The equation of state of the t–J model on a chain with four-rings and four sites per cell

Spin-½ electrons move on an infinite one-dimensional lattice with sites A, B, C and D in each cell, and the operators c are projected so that no site is doubly occupied. Each cell's bonds, with the far end's cell offset in brackets, are of four types:
  α: A–D, C–D
  β: B–D
  γ: A–B(1), B–C(1)
  δ: B–B(1)
Coordination numbers are 2 for A and C, 5 for B, and 3 for D.

  H = Σ_bonds [−t T_ij + J(S_i·S_j − (1/4) n_i n_j)],

with T_ij = Σ_σ (c†_iσ c_jσ + h.c.), n_i = n_i↑ + n_i↓ and S_i the spin at i. Here t = 1 and J = 0.5. Let e(n) be the ground-state energy per site at n electrons per site. What do bounds on it prove about the chemical potential, the charge gap at n = 1/4 and phase separation?

Bounds are rounded outwards (lower ones down, upper ones up), the lines' intercepts down and trial values Φ up. Percentages come from the printed numbers.

Lower bounds come from Anderson's argument. In a symmetry-averaged state equivalent terms have equal means, so one cell of H − μ Σ n_i has the same mean as any cluster operator h with the same total coefficient for each type of term. That mean is at least the lowest level of h over all particle numbers. The equivalent sites are A ~ C. The coefficients are optimized on the sites A0 B0 D0 B1 C1, and then on A0 B0 D0 A1 B1 C1 D1 B2 C2 D2, there with T_ij and S_i·S_j allowed on further pairs, in 7 s a point. Sites are named by position, so B1 is site B of cell 1. Upper bounds are from matrix-product states of bond dimension up to 56. The gap between the two is given relative to the energy that the upper bound gains over uncorrelated sites, filled at random.

At n = 1/4, with sites numbered from 1 as listed, the coefficients on five sites, at μ = −2.03, round to
  h = −2 T_13 − T_23 − 0.97 T_14 − 1.03 T_25 − T_24 + S_1·S_3 + 0.5 S_2·S_3 + 0.34 S_1·S_4 + 0.66 S_2·S_5 + 0.5 S_2·S_4 − 0.25 n_1 n_3 − 0.125 n_2 n_3 + 0.08 n_1 n_4 − 0.33 n_2 n_5 − 0.125 n_2 n_4 + 3 n_1 + 1.06 n_5 + 1.32 n_2 + 0.71 n_4 + 2.03 n_3.
With 0, 1, 2, … electrons the lowest levels are about 0.00, −0.940, −0.939, 0.10, 2.18, 5.95. The proved minimum gives e ≥ [−0.9399 − 2.03]/4 ≥ −0.743.

The table's other lower bounds, including all those on 10 sites, come from separate certificates that are not shown. Unless stated otherwise, what follows uses the better lower bound in each row. Each certificate holds at every density, as a line of slope μ below e(n).
n | lower bound, 5 sites | lower bound, 10 sites | upper bound | uncorrelated sites | gap | the better bound's line
1/8 | −0.432 | −0.406 | −0.384 | −0.003 | 5.8% | −0.071 − 2.685n
1/4 | −0.743 | −0.661 | −0.629 | −0.012 | 5.2% | −0.34 − 1.285n
3/8 | −0.988 | −0.803 | −0.762 | −0.026 | 5.6% | −0.447 − 0.95n
1/2 | −1.060 | −0.873 | −0.826 | −0.047 | 6.0% | −0.75 − 0.247n
7/12 | −1.057 | −0.882 | −0.829 | −0.064 | 6.9% | −0.889 + 0.011n
5/8 | −1.036 | −0.874 | −0.821 | −0.073 | 7.1% | −1.106 + 0.37n
3/4 | −0.889 | −0.798 | −0.752 | −0.105 | 7.1% | −1.469 + 0.894n
5/6 | −0.779 | −0.704 | −0.667 | −0.130 | 6.9% | −1.834 + 1.356n
7/8 | −0.723 | −0.647 | −0.616 | −0.144 | 6.6% | −1.841 + 1.364n
Exactly, e(0) = 0.

Since e is convex, its slopes on either side of n lie between those of any chords to a lower and a higher density. The best chords give:
  n = 1/8: μ ≥ (−0.406 − 0)/0.125 ≥ −3.25 and μ ≤ (−0.629 + 0.406)/0.125 ≤ −1.78
  n = 1/4: μ ≥ (−0.661 + 0.384)/0.125 ≥ −2.22 and μ ≤ (−0.762 + 0.661)/0.125 ≤ −0.80
  n = 3/8: μ ≥ (−0.803 + 0.629)/0.125 ≥ −1.40 and μ ≤ (−0.826 + 0.803)/0.125 ≤ −0.18
  n = 1/2: μ ≥ (−0.873 + 0.762)/0.125 ≥ −0.89 and μ ≤ (−0.821 + 0.873)/0.125 ≤ 0.42
  n = 7/12: μ ≥ (−0.882 + 0.762)/(5/24) ≥ −0.58 and μ ≤ (−0.752 + 0.882)/(1/6) ≤ 0.78
  n = 5/8: μ ≥ (−0.874 + 0.826)/0.125 ≥ −0.39 and μ ≤ (−0.752 + 0.874)/0.125 ≤ 0.98
  n = 3/4: μ ≥ (−0.798 + 0.829)/(1/6) ≥ 0.18 and μ ≤ (−0.616 + 0.798)/0.125 ≤ 1.46
  n = 5/6: μ ≥ (−0.704 + 0.752)/(1/12) ≥ 0.57 and μ ≤ (−0.616 + 0.704)/(1/24) ≤ 2.12
  n = 7/8: μ ≥ (−0.647 + 0.752)/0.125 ≥ 0.84
The charge gap at n = 1/4, the jump of the slope, is at most −0.80 + 2.22 = 1.42. Chords cannot show that it is positive.

If two densities coexist, e is linear between them. That rules out these pairs, and any that enclose them:
  0 and 1/4: mixed with weights 1/2 and 1/2, they have energy at least −0.331, but e(1/8) ≤ −0.384;
  1/8 and 3/8: mixed with weights 1/2 and 1/2, they have energy at least −0.605, but e(1/4) ≤ −0.629;
  1/4 and 7/12: mixed with weights 5/8 and 3/8, they have energy at least −0.744, but e(3/8) ≤ −0.762;
  3/8 and 3/4: mixed with weights 4/9 and 5/9, they have energy at least −0.801, but e(7/12) ≤ −0.829;
  1/2 and 5/6: mixed with weights 5/8 and 3/8, they have energy at least −0.810, but e(5/8) ≤ −0.821;
  7/12 and 7/8: mixed with weights 3/7 and 4/7, they have energy at least −0.748, but e(3/4) ≤ −0.752.

At a given μ the density minimizes e − μn. A line a + sn and a trial value Φ of e − μn then require a + (s − μ)n ≤ Φ.
  At μ = −2 the state with n = 1/8 reaches −0.134, so n ≥ (−0.134 + 0.071)/(−2.685 + 2) ≥ 0.09 and n ≤ (−0.134 + 0.340)/(−1.285 + 2) ≤ 0.29.
  At μ = −1 the state with n = 3/8 reaches −0.387, so n ≥ (−0.387 + 0.071)/(−2.685 + 1) ≥ 0.18 and n ≤ (−0.387 + 0.750)/(−0.247 + 1) ≤ 0.49.
  At μ = −0.5 the state with n = 1/2 reaches −0.576, so n ≥ (−0.576 + 0.340)/(−1.285 + 0.5) ≥ 0.30 and n ≤ (−0.576 + 1.106)/(0.37 + 0.5) ≤ 0.61.
  At μ = 0.5 the state with n = 5/8 reaches −1.133, so n ≥ (−1.133 + 0.750)/(−0.247 − 0.5) ≥ 0.51 and n ≤ (−1.133 + 1.834)/(1.356 − 0.5) ≤ 0.82.